A quadrilateral in the magnetic field B = 2.5

The vertices are (0, 0), (6, 1), (3, 3) and (0, 2). Bound the lowest eigenvalue λ₁ of the continuum (−i∇ − A)², with curl A = B and hard walls.

Bounds, including that on |A|, are rounded outwards (lower ones down, upper ones up). Percentages come from the printed bounds.

The flux is 2.5×10.5/2π = 4.18 quanta. Take A = B(0.1x − 0.8y + 1, 0.2x − 0.1y − 0.4).

corner | A/B | squared
(0, 0) | (1, −0.4) | 1.16
(6, 1) | (0.8, 0.7) | 1.13
(3, 3) | (−1.1, −0.1) | 1.22
(0, 2) | (−0.6, −0.6) | 0.72

So |A| ≤ 1.11B, and by the triangle inequality no √λₙ moves faster than 1.11 per unit of B. If the bound so carried for level n exceeds Ritz value n − 1, Lehmann–Goerisch restores tight lower bounds below n. Each step thus spends at least one level. At B = 0, where Lehmann–Goerisch starts the chain from Liu's bound on a higher level, 2.4581 ≤ λ₁ ≤ 2.4582. Each row carries one bound to the next field, checks it against the Ritz value below it, and encloses λ₁ there.

at the old B | new B | carried bound | Ritz | λ₁
λ₂₆ ≥ 39.10 | 0.02 | (√39.10 − 0.0222)² ≥ 38.82 | λ₂₅ ≤ 37.44 | 2.458 to 2.459
λ₂₄ ≥ 36.18 | 0.04 | (√36.18 − 0.0222)² ≥ 35.91 | λ₂₃ ≤ 34.50 | 2.458 to 2.459
λ₂₂ ≥ 33.96 | 0.12 | (√33.96 − 0.0888)² ≥ 32.93 | λ₂₁ ≤ 31.57 | 2.459 to 2.460
λ₂₀ ≥ 30.76 | 0.14 | (√30.76 − 0.0222)² ≥ 30.51 | λ₁₉ ≤ 29.75 | 2.460 to 2.461
λ₁₉ ≥ 29.46 | 0.16 | (√29.46 − 0.0222)² ≥ 29.21 | λ₁₈ ≤ 28.80 | 2.461 to 2.462
λ₁₈ ≥ 28.51 | 0.32 | (√28.51 − 0.1776)² ≥ 26.64 | λ₁₇ ≤ 26.11 | 2.471 to 2.472
λ₁₆ ≥ 25.34 | 0.4 | (√25.34 − 0.0888)² ≥ 24.45 | λ₁₅ ≤ 24.08 | 2.478 to 2.479
λ₁₅ ≥ 23.93 | 0.54 | (√23.93 − 0.1554)² ≥ 22.43 | λ₁₄ ≤ 22.08 | 2.495 to 2.496
λ₁₄ ≥ 21.98 | 0.6 | (√21.98 − 0.0666)² ≥ 21.35 | λ₁₃ ≤ 21.13 | 2.504 to 2.505
λ₁₃ ≥ 21.00 | 0.74 | (√21.00 − 0.1554)² ≥ 19.59 | λ₁₂ ≤ 19.39 | 2.528 to 2.529
λ₁₂ ≥ 19.28 | 0.82 | (√19.28 − 0.0888)² ≥ 18.50 | λ₁₁ ≤ 18.25 | 2.544 to 2.545
λ₁₁ ≥ 18.19 | 0.88 | (√18.19 − 0.0666)² ≥ 17.62 | λ₁₀ ≤ 17.50 | 2.557 to 2.558
λ₁₀ ≥ 17.40 | 1.16 | (√17.40 − 0.3108)² ≥ 14.90 | λ₉ ≤ 14.82 | 2.629 to 2.630
λ₈ ≥ 14.45 | 1.5 | (√14.45 − 0.3774)² ≥ 11.72 | λ₇ ≤ 11.65 | 2.742 to 2.743
λ₇ ≥ 11.62 | 1.56 | (√11.62 − 0.0666)² ≥ 11.17 | λ₆ ≤ 11.03 | 2.764 to 2.765
λ₆ ≥ 11.00 | 1.76 | (√11.00 − 0.222)² ≥ 9.576 | λ₅ ≤ 9.500 | 2.846 to 2.847
λ₅ ≥ 9.485 | 1.96 | (√9.485 − 0.222)² ≥ 8.166 | λ₄ ≤ 8.041 | 2.937 to 2.938
λ₄ ≥ 8.031 | 2.32 | (√8.031 − 0.3996)² ≥ 5.925 | λ₃ ≤ 5.830 | 3.121 to 3.122
λ₃ ≥ 5.825 | 2.5 | (√5.825 − 0.1998)² ≥ 4.900 | λ₂ ≤ 4.256 | 3.22299 to 3.22305

After 19 steps with 556 quintic functions (7.1 s), 3.22299 ≤ λ₁ ≤ 3.22305, a width of 0.0078% of the magnetic shift, which is about 3.22305 − 2.4581 = 0.76495. Also 4.255 ≤ λ₂ ≤ 4.256. The Landau bound λ₁ ≥ B reaches 78% of λ₁, and the diamagnetic bound, which is the field-free 2.4581, reaches 76%. Uncertified, the field-free state has the position covariance C ≈ [0.588, 0.073; 0.073, 0.182], so its shift B² det C/tr C ≈ 0.825 in the best linear gauge is 1.08 times the true one.